An electron around a charged core in a spherical shell with Robin walls: local-energy bounds

In effective atomic units, H = −½∇² − 0.125/r⁴ − 1/r acts in the 3D continuum region 0.5 < r < 1.5, with ∂ψ/∂r = 0.25ψ at r = 0.5 and ∂ψ/∂r = 0 at r = 1.5. The core's polarizability is 0.25. Bound E, the second level with ℓ = 0, from both sides. Levels are counted within that sector.

Bounds, including intermediate ones, are rounded outwards (lower ones down, upper ones up). Gaps and shortfalls come from the printed numbers.

Since −0.125/r⁴ − 1/r ≥ −4, and the second level without it is at least 6.205, E ≥ 2.205.

Put r = 0.5 + x and write the radial function as f(x)/r. On 0 < x < 1,
  Hf = [−(1 + 8x + 24x² + 32x³ + 16x⁴)f″ − (8 + 24x + 48x² + 32x³)f]/(2 + 16x + 48x² + 64x³ + 32x⁴).
The boundary conditions are f′(0) = (9/4)f(0) and f′(1) = (2/3)f(1). Any such f with one simple node and a bounded local energy e = Hf/f is the second eigenfunction of H − e, with eigenvalue 0, so E lies between the extremes of e. The node is put at x = 4/7. For e to stay finite, f needs f″(4/7) = 0.

The simplest choice is f = 256 + 576x − 2760x² + 1778x³ − 147x⁴ = (4 − 7x)(64 + 256x − 242x² + 21x³). Then e = (434 + 3602x + 11912x² + 14708x³ + 8468x⁴ + 1352x⁵ − 336x⁶)/(64 + 768x + 3342x² + 6277x³ + 3576x⁴ − 3144x⁵ − 3200x⁶ + 336x⁷), which is least near x = 0.54 and greatest at x = 0, so 3.53 ≤ E ≤ 6.78125.

Degree 5 allows:
  f = (4 − 7x)(28 + 112x − 56x² − 81x³ + 42x⁴) = 112 + 252x − 1008x² + 68x³ + 735x⁴ − 294x⁵,
  f′ = 252 − 2016x + 204x² + 2940x³ − 1470x⁴,
  f″ = −2016 + 408x + 8820x² − 5880x³,
  (2 + 16x + 48x² + 64x³ + 32x⁴)·Hf = 1120 + 11016x + 32940x² − 1992x³ − 112632x⁴ − 133944x⁵ + 16640x⁶ + 84672x⁷ + 9408x⁸,
  e = (140 + 1622x + 6956x² + 11924x³ + 6788x⁴ − 4864x⁵ − 6432x⁶ − 672x⁷)/(28 + 336x + 1512x² + 3055x³ + 2082x⁴ − 1608x⁵ − 2480x⁶ + 48x⁷ + 672x⁸).
Expand both polynomials in x^j(1 − x)^(8 − j):
j | numerator | denominator | ratio
0 | 140 | 28 | 5.000
1 | 2742 | 560 | 4.896
2 | 22230 | 4648 | 4.783
3 | 95562 | 20751 | 4.605
4 | 237318 | 53757 | 4.415
5 | 345258 | 80838 | 4.271
6 | 281266 | 66258 | 4.245
7 | 112854 | 25515 | 4.423
8 | 15462 | 3645 | 4.242
The denominators are positive, so f has no other zero and e is a weighted mean of the ratios. Rows 8 and 0, rounded outwards, prove 4.241 ≤ E ≤ 5.000.

The next level in the sector is Δ ≈ 15.1 higher. Polynomials that share a numerical solution's node, near x = 0.5794, are fitted to flatten e about its energy. Checked exactly, they give:
degree | lower | upper | gap/Δ | seconds
6 | 4.46 | 4.58 | 0.0079 | 0.01
8 | 4.5281 | 4.5326 | 3.0e-4 | 0.02
10 | 4.5298 | 4.5309 | 7.3e-5 | 0.03
12 | 4.53022 | 4.53041 | 1.3e-5 | 0.03
15 | 4.5303080 | 4.5303166 | 5.7e-7 | 0.06

At E ≈ 4.530 the eigenfunction's series begins 1 + 2.25x − 8.53x² + 0.269x³ + 4.96x⁴ − 3.49x⁵, and f/112 begins 1 + 2.25x − 9x² + 0.607x³ + 6.56x⁴ − 2.63x⁵. The printed f of degree 5 has ⟨r⟩ ≈ 0.9574, against 0.9494 for the eigenfunction (both uncertified). Its bounds are 0.050 Δ apart, while its mean energy is only 8.8e-5 Δ below E (from unrounded values). With the node held at 4/7, the fit of degree 15 gives only 4.23 ≤ E ≤ 4.73, a gap of 0.033 Δ. The comparison bound falls short of the best upper bound by 0.15 Δ (potential's minimum).

Local-energy bounds on the lowest level at four values of ℓ:
ℓ | lower | upper
0 | −1.078 | −1.077
1 | −0.131 | −0.130
2 | 1.500 | 1.501
3 | 3.633 | 3.634
So E lies above the lowest levels of ℓ = 0, 1, 2 and 3.